The spectral gap from a supersymmetric partner

(a) On the line let W = −(1/2)e^(−2x) − 2e^(−x) + 3 and H₋ = −d²/dx² + W² − W′. Bound the gap Δ above its ground state.
(b) As in (a), with W = −2e^(−2x) − 2e^(−x) + 3.
(c) As in (a), with W = −3e^(−2x) − 2e^(−x) + 3.

Bounds are rounded outwards (lower ones down, upper ones up). Percentages come from the rounded numbers as printed.

(a) With Q = d/dx + W, H₋ = Q†Q annihilates the normalizable exp(−∫W). QQ† has the same spectrum without that zero, so Δ is the lowest level of H = QQ† = −d²/dx² + V, with V = W² + W′. Put y = e^(−x) > 0, so that y′ = −y and V = y⁴/4 + 2y³ + 2y² − 10y + 9.

The Bakry–Émery bound Δ ≥ inf 2W′ says nothing, as 2W′ = 2y² + 4y gets down to 0.

For real w(x), integrating ‖ψ′ + wψ‖² by parts gives H = A†A + U, with A = d/dx + w and U = V + w′ − w². As A†A ≥ 0, Δ ≥ inf U, and a number lies under U if the difference can be written with no negative term.

With w = ay², U = (1/4 − a²)y⁴ + 2y³ + (2 − 2a)y² − 10y + 9, and inf U is largest near a = −0.500. For w = −y²/2,
  w′ = y² and w² = y⁴/4
  U = 2y³ + 3y² − 10y + 9
  U − 23/6 = 2y³ + 3y² − 10y + 31/6 = (y − 1)²(2y + 1) + 6(y − 5/6)² ≥ 0
so Δ ≥ 23/6 > 3.833.

With w = by + a, U = y⁴/4 + 2y³ + (2 − b²)y² − (2ab + b + 10)y + 9 − a², and inf U is largest near a = 1.90 and b = −2.54. For w = 19/10 − 5y/2,
  w′ = 5y/2 and w² = 25y²/4 − 19y/2 + 361/100
  U = y⁴/4 + 2y³ − 17y²/4 + 2y + 539/100
  U − 134/25 = y⁴/4 + 2y³ − 17y²/4 + 2y + 3/100 = y(y − 11/12)²(y/4 + 59/24) + (3/64)(y − 3/4)² + y/216 + 93/25600 ≥ 0
so Δ ≥ 134/25 = 5.36.

No orthogonality is needed for an upper bound on the partner. Take ψ = φ = y^(11/5) e^(−3y), so that ψ′/φ = 3y − 11/5. Averaging over the normalized φ², ⟨yⁿ⁺¹⟩/⟨yⁿ⟩ = (5n + 22)/30, so ⟨y⟩ = 11/15, ⟨y²⟩ = 33/50, ⟨y³⟩ = 88/125 and ⟨y⁴⟩ = 1628/1875. Then
  kinetic = ⟨9y² − 66y/5 + 121/25⟩ = 297/50 − 242/25 + 121/25 = 11/10
  potential = ⟨y⁴/4 + 2y³ + 2y² − 10y + 9⟩ = 407/1875 + 176/125 + 33/25 − 22/3 + 9 = 8647/1875
and Δ ≤ 11/10 + 8647/1875 = 21419/3750 < 5.712.

So 5.360 ≤ Δ ≤ 5.712, a gap of 6.2% of Δ itself. Numerically (uncertified) Δ ≈ 5.6970. On the same scale the lower bounds 3.833 and 5.360 miss it by 33% and 5.9%, and the upper by 0.26%.

(b) Put y = e^(−x) > 0, so that y′ = −y and V = 4y⁴ + 8y³ − 4y² − 10y + 9.

The Bakry–Émery bound Δ ≥ inf 2W′ says nothing, as 2W′ = 8y² + 4y gets down to 0.

With w = ay², U = (4 − a²)y⁴ + 8y³ − (2a + 4)y² − 10y + 9, and inf U is largest near a = −2.00. For w = −2y²,
  w′ = 4y² and w² = 4y⁴
  U = 8y³ − 10y + 9
  U − 14/3 = 8y³ − 10y + 13/3 = (y − 2/3)²(8y + 23/3) + 3(y − 5/9)² ≥ 0
so Δ ≥ 14/3 > 4.666.

With w = by + a, U = 4y⁴ + 8y³ − (b² + 4)y² − (2ab + b + 10)y + 9 − a², and inf U is largest near a = 1.80 and b = −3.46. For w = 7/4 − 7y/2,
  w′ = 7y/2 and w² = 49y²/4 − 49y/4 + 49/16
  U = 4y⁴ + 8y³ − 65y²/4 + 23y/4 + 95/16
  U − 142/25 = 4y⁴ + 8y³ − 65y²/4 + 23y/4 + 103/400 = (y − 7/10)²(4y² + 68y/5 + 1219/6100) + (961/1525)(y − 78/155)² ≥ 0
so Δ ≥ 142/25 = 5.68.

Take ψ = φ = y^(5/2) e^(−5y), so that ψ′/φ = 5y − 5/2. Averaging over the normalized φ², ⟨yⁿ⁺¹⟩/⟨yⁿ⟩ = (n + 5)/10, so ⟨y⟩ = 1/2, ⟨y²⟩ = 3/10, ⟨y³⟩ = 21/100 and ⟨y⁴⟩ = 21/125. Then
  kinetic = ⟨25y² − 25y + 25/4⟩ = 15/2 − 25/2 + 25/4 = 5/4
  potential = ⟨4y⁴ + 8y³ − 4y² − 10y + 9⟩ = 84/125 + 42/25 − 6/5 − 5 + 9 = 644/125
and Δ ≤ 5/4 + 644/125 = 3201/500 = 6.402.

So 5.680 ≤ Δ ≤ 6.402, a gap of 11% of Δ itself. Numerically (uncertified) Δ ≈ 6.3600. On the same scale the lower bounds 4.666 and 5.680 miss it by 27% and 11%, and the upper by 0.66%.

(c) Put y = e^(−x) > 0, so that y′ = −y and V = 9y⁴ + 12y³ − 8y² − 10y + 9.

The Bakry–Émery bound Δ ≥ inf 2W′ says nothing, as 2W′ = 12y² + 4y gets down to 0.

With w = ay², U = (9 − a²)y⁴ + 12y³ − (2a + 8)y² − 10y + 9, and inf U is largest near a = −2.95. For w = −3y²,
  w′ = 6y² and w² = 9y⁴
  U = 12y³ − 2y² − 10y + 9
  U − 19/4 = 12y³ − 2y² − 10y + 17/4 = (y − 1/2)²(12y + 1) + 9(y − 2/3)² ≥ 0
so Δ ≥ 19/4 = 4.75.

With w = by + a, U = 9y⁴ + 12y³ − (b² + 8)y² − (2ab + b + 10)y + 9 − a², and inf U is largest near a = 1.77 and b = −3.89. For w = 7/4 − 15y/4,
  w′ = 15y/4 and w² = 225y²/16 − 105y/8 + 49/16
  U = 9y⁴ + 12y³ − 353y²/16 + 55y/8 + 95/16
  U − 29/5 = 9y⁴ + 12y³ − 353y²/16 + 55y/8 + 11/80 = y(y − 7/12)²(9y + 45/2) + (9/8)(y − 25/72)² + 43/23040 ≥ 0
so Δ ≥ 29/5 = 5.8.

Take ψ = φ = y² e^(−5y), so that ψ′/φ = 5y − 2. Averaging over the normalized φ², ⟨yⁿ⁺¹⟩/⟨yⁿ⟩ = (n + 4)/10, so ⟨y⟩ = 2/5, ⟨y²⟩ = 1/5, ⟨y³⟩ = 3/25 and ⟨y⁴⟩ = 21/250. Then
  kinetic = ⟨25y² − 20y + 4⟩ = 5 − 8 + 4 = 1
  potential = ⟨9y⁴ + 12y³ − 8y² − 10y + 9⟩ = 189/250 + 36/25 − 8/5 − 4 + 9 = 1399/250
and Δ ≤ 1 + 1399/250 = 1649/250 = 6.596.

So 5.800 ≤ Δ ≤ 6.596, a gap of 12% of Δ itself. Numerically (uncertified) Δ ≈ 6.5592. On the same scale the lower bounds 4.750 and 5.800 miss it by 28% and 12%, and the upper by 0.56%.